From DQ towards DQG, one inequality at a time: silanol (H₃SiOH), (6e, 6o)

The model geometry is Cs, with these bond lengths in Å: Si–O 1.66; O–H1 0.96; Si–H2, Si–H3 1.49; Si–H4 1.48. Angles: H4–Si–O 106°, H2–Si–O 112°, H1–O–Si 120°. Dihedrals: H2–Si–O–H1 61°, H4–Si–O–H1 180°. H is the Coulomb Hamiltonian of 6 electrons in the 6 natural orbitals of a ¹A′ CASSCF/cc-pVDZ solution, with 10 inner orbitals (7 a′, 3 a″) kept full. This finite model is defined by its integrals in double precision, and its lower bounds say nothing about the continuum.

Orbitals (Cs labels; main atomic weights):
1 (a′): σ(Si–O, Si–H4); O 2p 36%, H4 1s 28%, Si 3p 17%
2 (a′): σ(Si–O, Si–H4); O 2p 48%, Si 3p 25%
3 (a′): σ(O–H1); O 2p 56%, H1 1s 26%
4 (a′): σ*(O–H1); H1 1s 52%, O 2p 19%, non-valence 15%
5 (a′): σ*(Si–O, Si–H4); Si 3s 33%, H4 1s 22%, Si 3p 16%, non-valence 15%
6 (a′): σ*(Si–O, Si–H4); Si 3p 45%, H4 1s 19%, non-valence 20%

The determinant Φ with occupations |222000⟩ lies at −366.1517 hartree. E is H's lowest singlet eigenvalue, in millihartree (mEh) from there, and −E will be called the correlation energy. Starting from the DQ lower bound, how much does each short violated inequality of type G buy?

Energy bounds are rounded outwards (lower ones down, upper ones up). The gaps and percentages that follow come from the printed numbers.

⟨H⟩ is linear in the one- and two-electron density matrices (the moments), so its minimum under conditions that every state obeys is a lower bound, here certified in interval arithmetic. The minimizing moments are called the optimum. With annihilators a, occupations n = a†a and their total N, ⟨B†B⟩ ≥ 0 for any linear combination B of monomials aa (D), a†a† (Q) or a†a (G). The moments are spin-invariant, and obey the sum rules ⟨X(N − 6)⟩ = ⟨XS_z⟩ = 0 for X = 1 or a†a.

Full CI (175 ¹A′ functions) gives a state Ψ with the leading weights |222000⟩ 0.971, |220200⟩ 0.0053, |112011⟩ 0.0051, |022020⟩ 0.0022, |202020⟩ 0.0015, |202002⟩ 0.0013 and occupations 1.983, 1.981, 1.978, 0.021, 0.020, 0.016. Ψ proves E ≤ −62.092 and is numerically exact, so a lower bound's gap to that is its own slack. DQ gives E ≥ −173.6, a gap of 180% of the correlation energy, and DQG gives E ≥ −63.834 (2.8%, in 0.1 s). Each step below finds a few monomials that expose a violation in the last optimum, imposes the condition on all their combinations (a small block of its matrix), and minimizes again. Progress is given as a share of the way from DQ to DQG. Moments are uncertified, and those of the DQ optimum include the occupations 1.962, 1.948, 1.942, 0.062, 0.043, 0.042.

Step 1. The optimum violates G on orbitals 5, 6 [σ*(Si–O, Si–H4)]. Take B₁ = a†₆↑a₅↓ and B₂ = a†₅↑a₆↓.
rounded mean of | Ψ | DQ
B₁†B₁ = n₅↓(1−n₆↑) = n₅↓ − n₅↓n₆↑ | 0.006 | 0.002
B₂†B₂ = (1−n₅↑)n₆↓ = n₆↓ − n₅↑n₆↓ | 0.005 | 0.002
B₁†B₂ = a†₅↓a₆↑a†₅↑a₆↓ = −a†₅↑a†₅↓a₆↓a₆↑ | −0.004 | −0.014
In the last column the cross term's size exceeds the Cauchy–Schwarz limit √(0.002×0.002) = 0.002. For B = B₁ + B₂, ⟨B†B⟩ = 0.002 + 0.002 − 2×0.014 = −0.024, against 0.003 in Ψ. Then E ≥ −171.8, up by 1.8, and 1.6% of the way.

Step 2. The optimum violates G on orbitals 2 [σ(Si–O, Si–H4)], 3 [σ(O–H1)], 4 [σ*(O–H1)] and 5 [σ*(Si–O, Si–H4)]. Take B₁ = a†₄↑a₃↑, B₂ = a†₃↓a₄↓ and B₃ = a†₂↑a₅↑.
rounded mean of | Ψ | after step 1
B₁†B₁ = n₃↑(1−n₄↑) = n₃↑ − n₃↑n₄↑ | 0.987 | 0.968
B₂†B₂ = (1−n₃↓)n₄↓ = n₄↓ − n₃↓n₄↓ | 0.009 | 0.030
B₃†B₃ = (1−n₂↑)n₅↑ = n₅↑ − n₂↑n₅↑ | 0.004 | 0.018
B₁†B₂ = a†₃↑a₄↑a†₃↓a₄↓ = a†₃↑a†₃↓a₄↓a₄↑ | −0.073 | −0.153
B₁†B₃ = a†₃↑a₄↑a†₂↑a₅↑ = −a†₂↑a†₃↑a₅↑a₄↑ | −0.017 | −0.130
B₂†B₃ = a†₄↓a₃↓a†₂↑a₅↑ = −a†₂↑a†₄↓a₅↑a₃↓ | 0.002 | 0.000
For B = B₁ + 3B₂ + 3B₃, the last column gives ⟨B†B⟩ = 0.968 + 9×0.030 + 9×0.018 − 6×0.153 − 6×0.130 + 18×0.000 = −0.298, against 0.600 in Ψ. Then E ≥ −169.9, up by 1.9, and 3.4% of the way.

Step 3. The optimum violates G on orbitals 1 [σ(Si–O, Si–H4)], 3 [σ(O–H1)], 4 [σ*(O–H1)] and 6 [σ*(Si–O, Si–H4)]. Take B₁ = a†₄↑a₃↑, B₂ = a†₁↑a₆↑ and B₃ = a†₁↓a₆↓.
rounded mean of | Ψ | after step 2
B₁†B₁ = n₃↑(1−n₄↑) = n₃↑ − n₃↑n₄↑ | 0.987 | 0.968
B₂†B₂ = (1−n₁↑)n₆↑ = n₆↑ − n₁↑n₆↑ | 0.003 | 0.015
B₃†B₃ = (1−n₁↓)n₆↓ = n₆↓ − n₁↓n₆↓ | 0.003 | 0.015
B₁†B₂ = a†₃↑a₄↑a†₁↑a₆↑ = −a†₁↑a†₃↑a₆↑a₄↑ | −0.012 | −0.109
B₁†B₃ = a†₃↑a₄↑a†₁↓a₆↓ = −a†₁↓a†₃↑a₆↓a₄↑ | −0.020 | −0.111
B₂†B₃ = a†₆↑a₁↑a†₁↓a₆↓ = −a†₁↓a†₆↑a₆↓a₁↑ | 0.001 | −0.001
For B = B₁ + 4B₂ + 4B₃, the last column gives ⟨B†B⟩ = 0.968 + 16×0.015 + 16×0.015 − 8×0.109 − 8×0.111 − 32×0.001 = −0.344, against 0.859 in Ψ. Then E ≥ −169.4, up by 0.5, and 3.8% of the way.

Step 4. The optimum violates G on orbitals 1, 2 [σ(Si–O, Si–H4)], 4 [σ*(O–H1)] and 5 [σ*(Si–O, Si–H4)]. Take B₁ = a†₅↓a₁↓, B₂ = a†₄↑a₂↑ and B₃ = a†₁↑a₅↑.
rounded mean of | Ψ | after step 3
B₁†B₁ = n₁↓(1−n₅↓) = n₁↓ − n₁↓n₅↓ | 0.986 | 0.969
B₂†B₂ = n₂↑(1−n₄↑) = n₂↑ − n₂↑n₄↑ | 0.982 | 0.968
B₃†B₃ = (1−n₁↑)n₅↑ = n₅↑ − n₁↑n₅↑ | 0.005 | 0.011
B₁†B₂ = a†₁↓a₅↓a†₄↑a₂↑ = −a†₁↓a†₄↑a₅↓a₂↑ | −0.001 | 0.000
B₁†B₃ = a†₁↓a₅↓a†₁↑a₅↑ = a†₁↑a†₁↓a₅↓a₅↑ | −0.047 | −0.116
B₂†B₃ = a†₂↑a₄↑a†₁↑a₅↑ = −a†₁↑a†₂↑a₅↑a₄↑ | 0.008 | 0.089
For B = B₁ − B₂ + 7B₃, the last column gives ⟨B†B⟩ = 0.969 + 0.968 + 49×0.011 − 2×0.000 − 14×0.116 − 14×0.089 = −0.394, against 1.445 in Ψ. Then E ≥ −169.0, up by 0.4, and 4.2% of the way.

Step 5. The optimum violates G on orbitals 2 [σ(Si–O, Si–H4)], 3 [σ(O–H1)], 4 [σ*(O–H1)] and 6 [σ*(Si–O, Si–H4)]. Take B₁ = a†₄↑a₃↑, B₂ = a†₃↓a₄↓ and B₃ = a†₂↑a₆↑.
rounded mean of | Ψ | after step 4
B₁†B₁ = n₃↑(1−n₄↑) = n₃↑ − n₃↑n₄↑ | 0.987 | 0.967
B₂†B₂ = (1−n₃↓)n₄↓ = n₄↓ − n₃↓n₄↓ | 0.009 | 0.030
B₃†B₃ = (1−n₂↑)n₆↑ = n₆↑ − n₂↑n₆↑ | 0.004 | 0.017
B₁†B₂ = a†₃↑a₄↑a†₃↓a₄↓ = a†₃↑a†₃↓a₄↓a₄↑ | −0.073 | −0.136
B₁†B₃ = a†₃↑a₄↑a†₂↑a₆↑ = −a†₂↑a†₃↑a₆↑a₄↑ | 0.015 | 0.099
B₂†B₃ = a†₄↓a₃↓a†₂↑a₆↑ = −a†₂↑a†₄↓a₆↑a₃↓ | −0.002 | 0.002
For B = B₁ + 4B₂ − 4B₃, the last column gives ⟨B†B⟩ = 0.967 + 16×0.030 + 16×0.017 − 8×0.136 − 8×0.099 − 32×0.002 = −0.225, against 0.555 in Ψ. Then E ≥ −168.7, up by 0.3, and 4.5% of the way.

Step 6. The optimum violates G on orbitals 4 [σ*(O–H1)] and 5, 6 [σ*(Si–O, Si–H4)]. Take B₁ = a†₄↑a₅↑ and B₂ = a†₄↓a₆↓.
rounded mean of | Ψ | after step 5
B₁†B₁ = (1−n₄↑)n₅↑ = n₅↑ − n₄↑n₅↑ | 0.0094 | 0.0013
B₂†B₂ = (1−n₄↓)n₆↓ = n₆↓ − n₄↓n₆↓ | 0.0076 | −0.0004
B₁†B₂ = a†₅↑a₄↑a†₄↓a₆↓ = −a†₄↓a†₅↑a₆↓a₄↑ | −0.0007 | −0.0036
The last column's −0.0004 for B₂ is already impossible, and the cross term makes it worse. For B = B₁ + B₂, ⟨B†B⟩ = 0.0013 − 0.0004 − 2×0.0036 = −0.0063, against 0.0156 in Ψ. Then E ≥ −168.6, up by 0.1, and 4.6% of the way.

Step 7. The optimum violates G on orbitals 1, 2 [σ(Si–O, Si–H4)] and 5, 6 [σ*(Si–O, Si–H4)]. Take B₁ = a†₅↓a₁↓, B₂ = a†₆↓a₂↓ and B₃ = a†₁↑a₅↑.
rounded mean of | Ψ | after step 6
B₁†B₁ = n₁↓(1−n₅↓) = n₁↓ − n₁↓n₅↓ | 0.986 | 0.970
B₂†B₂ = n₂↓(1−n₆↓) = n₂↓ − n₂↓n₆↓ | 0.986 | 0.969
B₃†B₃ = (1−n₁↑)n₅↑ = n₅↑ − n₁↑n₅↑ | 0.005 | 0.015
B₁†B₂ = a†₁↓a₅↓a†₆↓a₂↓ = −a†₁↓a†₆↓a₅↓a₂↓ | 0.004 | 0.003
B₁†B₃ = a†₁↓a₅↓a†₁↑a₅↑ = a†₁↑a†₁↓a₅↓a₅↑ | −0.047 | −0.104
B₂†B₃ = a†₂↓a₆↓a†₁↑a₅↑ = a†₁↑a†₂↓a₆↓a₅↑ | −0.037 | −0.099
For B = B₁ + B₂ + 8B₃, the last column gives ⟨B†B⟩ = 0.970 + 0.969 + 64×0.015 + 2×0.003 − 16×0.104 − 16×0.099 = −0.343, against 0.956 in Ψ. Then E ≥ −168.2, up by 0.4, and 4.9% of the way.

Step 8. The optimum violates G on orbitals 2 [σ(Si–O, Si–H4)] and 3 [σ(O–H1)]. Take B₁ = a†₂↑a₂↓ and B₂ = a†₂↑a₃↓.
rounded mean of | Ψ | after step 7
B₁†B₁ = (1−n₂↑)n₂↓ = n₂↓ − n₂↑n₂↓ | 0.0054 | 0.0044
B₂†B₂ = (1−n₂↑)n₃↓ = n₃↓ − n₂↑n₃↓ | 0.0076 | 0.0012
B₁†B₂ = (1 − n₂↑)a†₂↓a₃↓ | 0.0001 | −0.0055
In the last column the cross term's size exceeds the Cauchy–Schwarz limit √(0.0044×0.0012) = 0.0023. For B = B₁ + B₂, ⟨B†B⟩ = 0.0044 + 0.0012 − 2×0.0055 = −0.0054, against 0.0132 in Ψ. Then E ≥ −168.1, up by 0.1, and 5.0% of the way.

Step 9. The optimum violates G on orbitals 1, 2 [σ(Si–O, Si–H4)]. Take B₁ = a†₂↑a₁↓ and B₂ = a†₁↑a₂↓.
rounded mean of | Ψ | after step 8
B₁†B₁ = n₁↓(1−n₂↑) = n₁↓ − n₁↓n₂↑ | 0.0067 | 0.0082
B₂†B₂ = (1−n₁↑)n₂↓ = n₂↓ − n₁↑n₂↓ | 0.0055 | 0.0020
B₁†B₂ = a†₁↓a₂↑a†₁↑a₂↓ = −a†₁↑a†₁↓a₂↓a₂↑ | −0.0029 | −0.0061
In the last column the cross term's size exceeds the Cauchy–Schwarz limit √(0.0082×0.0020) = 0.0040. For B = B₁ + 2B₂, ⟨B†B⟩ = 0.0082 + 4×0.0020 − 4×0.0061 = −0.0082, against 0.0171 in Ψ. Then E ≥ −168.0, up by 0.1, and 5.1% of the way.

Step 10. The optimum violates G on orbitals 1, 2 [σ(Si–O, Si–H4)]. Take B₁ = a†₂↑a₁↓, B₂ = a†₂↑a₂↓ and B₃ = a†₁↑a₂↓.
rounded mean of | Ψ | after step 9
B₁†B₁ = n₁↓(1−n₂↑) = n₁↓ − n₁↓n₂↑ | 0.0067 | 0.0088
B₂†B₂ = (1−n₂↑)n₂↓ = n₂↓ − n₂↑n₂↓ | 0.0054 | 0.0047
B₃†B₃ = (1−n₁↑)n₂↓ = n₂↓ − n₁↑n₂↓ | 0.0055 | 0.0026
B₁†B₂ = (1 − n₂↑)a†₁↓a₂↓ | 0.0007 | 0.0072
B₁†B₃ = a†₁↓a₂↑a†₁↑a₂↓ = −a†₁↑a†₁↓a₂↓a₂↑ | −0.0029 | −0.0048
B₂†B₃ = −n₂↓a†₁↑a₂↑ | 0.0007 | 0.0005
For B = B₁ − B₂ + B₃, the last column gives ⟨B†B⟩ = 0.0088 + 0.0047 + 0.0026 − 2×0.0072 − 2×0.0048 − 2×0.0005 = −0.0089, against 0.0090 in Ψ. Then E ≥ −167.9, up by 0.1, and 5.2% of the way.

Some later steps, taken in the same way:
step | type | the block's lowest eigenvalue | E ≥ | of the way | gap over −E
15 | G | −0.00065 | −167.6 | 5.5% | 170%
20 | G | −0.00058 | −167.5 | 5.6% | 170%
30 | G | −0.000089 | −167.5 | 5.6% | 170%
32 | G | −0.000008 | −167.5 | 5.6% | 170%

At step 10, withdrawing the block of step 1, 2, 3, 4, 5, 6, 7, 8, 9 or 10 would cost 1.0, 1.3, 0.9, under 0.1, 0.6, 0.1, 0.4, 0.2, under 0.1 or 0.1 mEh. After step 32 the search finds nothing more to add. After step 32, the whole matrix still has an eigenvalue of −0.20 in G.